A one-dimensional mixture of one Bose gas and two Fermi gases with contact repulsion

Spinless particles fill an infinite line, with ħ = 1, total density 1 and pair potentials λc δ(x − x′). We bound the ground-state energy per particle, E, at λ = 0.02, 0.2, 0.5 and 5.

Species | Density | Mass | c with A | c with B | c with C
A (boson) | 0.2 | 1 | 3 | 2 | 0
B (fermion) | 0.5 | 1 | 2 | – | 3
C (fermion) | 0.3 | 5 | 0 | 3 | –

Bounds on E and e(γ) are rounded outwards (lower ones down, upper ones up). Gaps come from the printed numbers.

A Lieb–Liniger gas of density n, inverse mass μ and coupling g has the energy density μn³e(γ)/2, with γ = g/(μn). Here e rises from γ at weak coupling to π²/3, and is enclosed from its integral equation, at the unrounded γ. The lowest state of any symmetry is bosonic, so this is a lower bound for any set of species that share μ and g. Split H into such pieces, where the μ's of those that hold a species add to at most its 1/mass, and the g's of those that hold a pair to at most its λc. The pieces' energies add to a lower bound. Like fermions never meet, so their coupling counts as ∞.

λ | Piece | n | μ | g | γ | e(γ) ≥ | Energy
0.02 | AB | 0.7 | 0.0088 | 0.04 | 6.49 | 1.982 | 0.00299
0.02 | BC | 0.8 | 0.014 | 0.06 | 5.36 | 1.825 | 0.00654
0.02 | A | 0.2 | 0.9912 | 0.02 | 0.101 | 0.08794 | 0.00035
0.02 | B | 0.5 | 0.9772 | ∞ | ∞ | 3.289 | 0.20088
0.02 | C | 0.3 | 0.186 | ∞ | ∞ | 3.289 | 0.00826
So E ≥ 0.2190.
0.2 | AB | 0.7 | 0.088 | 0.4 | 6.49 | 1.982 | 0.0299
0.2 | BC | 0.8 | 0.14 | 0.6 | 5.36 | 1.825 | 0.0654
0.2 | A | 0.2 | 0.912 | 0.2 | 1.10 | 0.6854 | 0.0025
0.2 | B | 0.5 | 0.772 | ∞ | ∞ | 3.289 | 0.1587
0.2 | C | 0.3 | 0.06 | ∞ | ∞ | 3.289 | 0.0027
So E ≥ 0.259.
0.5 | AB | 0.7 | 0.21 | 1 | 6.80 | 2.019 | 0.0727
0.5 | BC | 0.8 | 0.2 | 1.5 | 9.38 | 2.264 | 0.1159
0.5 | A | 0.2 | 0.79 | 0.5 | 3.16 | 1.394 | 0.0044
0.5 | B | 0.5 | 0.59 | ∞ | ∞ | 3.289 | 0.1213
So E ≥ 0.314.
5 | AB | 0.7 | 0.8 | 10 | 17.9 | 2.6674 | 0.3660
5 | BC | 0.8 | 0.2 | 15 | 93.8 | 3.1539 | 0.1615
5 | A | 0.2 | 0.2 | 5 | 125 | 3.1870 | 0.0025
So E ≥ 0.530.

From above, a group of species shares one Lieb–Liniger wavefunction, with μ averaged over its particles and g over its pairs. Groups that overlap are independent, and add the mean field λc n n′ for each two of their species. Separate domains divide the line; n is then the density inside one, and its energy is weighted by its share.

λ | Group | Domain (share) | n | μ | g | γ | e(γ) ≤ | Energy
0.02 | A | 1 (1) | 0.2 | 1 | 0.06 | 0.300 | 0.2361 | 0.00094
0.02 | B | 1 (1) | 0.5 | 1 | ∞ | ∞ | 3.290 | 0.20563
0.02 | C | 1 (1) | 0.3 | 0.2 | ∞ | ∞ | 3.290 | 0.00888
Mean field adds 0.01300, so E ≤ 0.2285.
0.2 | A | 1 (1) | 0.2 | 1 | 0.6 | 3.00 | 1.353 | 0.0054
0.2 | B | 1 (1) | 0.5 | 1 | ∞ | ∞ | 3.290 | 0.2056
0.2 | C | 1 (1) | 0.3 | 0.2 | ∞ | ∞ | 3.290 | 0.0089
Mean field adds 0.1300, so E ≤ 0.350.
0.5 | A | 1 (1) | 0.2 | 1 | 1.5 | 7.50 | 2.097 | 0.0084
0.5 | B | 1 (1) | 0.5 | 1 | ∞ | ∞ | 3.290 | 0.2056
0.5 | C | 1 (1) | 0.3 | 0.2 | ∞ | ∞ | 3.290 | 0.0089
Mean field adds 0.3250, so E ≤ 0.548.
5 | A | 1 (0.31) | 20/31 | 1 | 15 | 23.3 | 2.793 | 0.1163
5 | C | 1 (0.31) | 30/31 | 0.2 | ∞ | ∞ | 3.290 | 0.0924
5 | B | 2 (0.69) | 50/69 | 1 | ∞ | ∞ | 3.290 | 0.4319
So E ≤ 0.641.

Method | λ = 0.02 | λ = 0.2 | λ = 0.5 | λ = 5
E ≥, pieces of one species (0.02 s per λ) | 0.2154 | 0.219 | 0.222 | 0.226
E ≥, pieces of up to two species (0.04 s) | 0.2190 | 0.259 | 0.314 | 0.530
E ≥, pieces of up to three species (0.04 s) | 0.2190 | 0.259 | 0.314 | 0.530
E ≤, all independent | 0.2285 | 0.350 | 0.548 | 3.477
E ≤, one group | 1.2502 | 1.251 | 1.251 | 1.251
E ≤, all apart | 0.5772 | 0.719 | 0.819 | 1.049
E ≤, best grouping | 0.2285 | 0.350 | 0.548 | 0.641
best gap/upper bound | 4.2% | 26% | 43% | 17%